Elementary eigenfunctions of AlLi¹⁵⁺ at E = −2

An electron in ℝ³ has H = −½Δ − 13/r_A − 3/r_B in atomic units, with A and B fixed R apart. In ξ = (r_A+r_B)/R and η = (r_B−r_A)/R, some eigenfunctions are an exponential times a polynomial. At which distances does that happen for axial angular momentum 3 and energy −2? Which levels are these, and what bounds follow at other R?

Bounds are rounded outwards (lower ones down, upper ones up). Slacks come from the printed bounds.

Put p = R and ψ = (x+iy)³f(ξ)g(η), with AB along z. Then 2r_Ar_B(H + 2) acts on fg as X + Y, where
X = −(ξ²−1)∂² − 8ξ∂ + p²(ξ²−1) − 16pξ and Y = −(1−η²)∂² + 8η∂ + p²(1−η²) − 10pη,
the last coefficients being R times the charges' sum 16 and difference 10. A solution needs Xf = αf and Yg = −αg. With s = ξ − 1, X acts as follows on the powers of s that multiply e^(−ps):
1 → −8p − 8ps,
s → −8 + (−4p − 8)s − 6ps²,
s² → −20s − 18s² − 4ps³,
s³ → −36s² + (4p − 30)s³ − 2ps⁴,
s⁴ → −56s³ + (8p − 44)s⁴.
So it keeps polynomials of degree 4. In w = −η − 1, −Y has the same form, and keeps those of degree 1:
1 → −2p − 2pw,
w → −8 + (2p − 8)w.

The leading minors of α minus the first tridiagonal matrix are
α + 8p,
α² + 12pα + 8α + 32p²,
α³ + 12pα² + 26α² + 32p²α + 96pα + 144α − 384p²,
α⁴ + 8pα³ + 56α³ − 16p²α² + 208pα² + 924α² − 128p³α − 1536p²α + 1152pα + 4320α − 3072p³ − 11520p²,
α⁵ + 100α⁴ − 80p²α³ + 3388α³ − 5248p²α² + 44976α² + 1024p⁴α − 99072p²α + 190080α + 24576p⁴ − 506880p².
The leading minors of α minus the second tridiagonal matrix are
α + 2p,
α² + 8α − 4p².
Eliminating α, the two determinants share a root, for p ≠ 0, exactly when 25p⁶ − 3926p⁴ + 148681p² + 111540 = 0. That has 2 positive roots. The zeros of f on ξ > 1 and of g on |η| < 1 then say which level it is, by Sturm's theorem, and it is named after its united-atom limit.

p ≈ 8.139, R₀ in [8.1388, 8.1389], α ≈ 12.76: f ≈ (ξ+0.81)(ξ−1.16)(ξ−1.39)(ξ−1.76)e^(−pξ) has 3 nodes and g ≈ (η+1.28)e^(pη) has no node, so this is 7fφ.
p ≈ 9.567, R₀ in [9.5674, 9.5675], α ≈ −23.55: f ≈ (ξ+0.88)(ξ+0.69)(ξ−1.18)(ξ−1.46)e^(−pξ) has 2 nodes and g ≈ (η−0.81)e^(pη) has one node, so this is 7gφ.

By the virial theorem the product RE falls along a level as R grows. So (−2)R₀/R is a lower bound at every R < R₀, and an upper bound at every R > R₀. Here it is beside enclosures from long Laguerre and Legendre series with proved tails, the slack being its distance from their nearer end:
level | R | bound | enclosure | slack/(−E)
7fφ | 8 | E ≥ −2.035 | [−2.004, −2.003] | 1.5%
7fφ | 8.5 | E ≤ −1.915 | [−1.992, −1.991] | 3.8%
7gφ | 9 | E ≥ −2.127 | [−2.015, −2.014] | 5.6%
7gφ | 10 | E ≤ −1.913 | [−1.990, −1.989] | 3.8%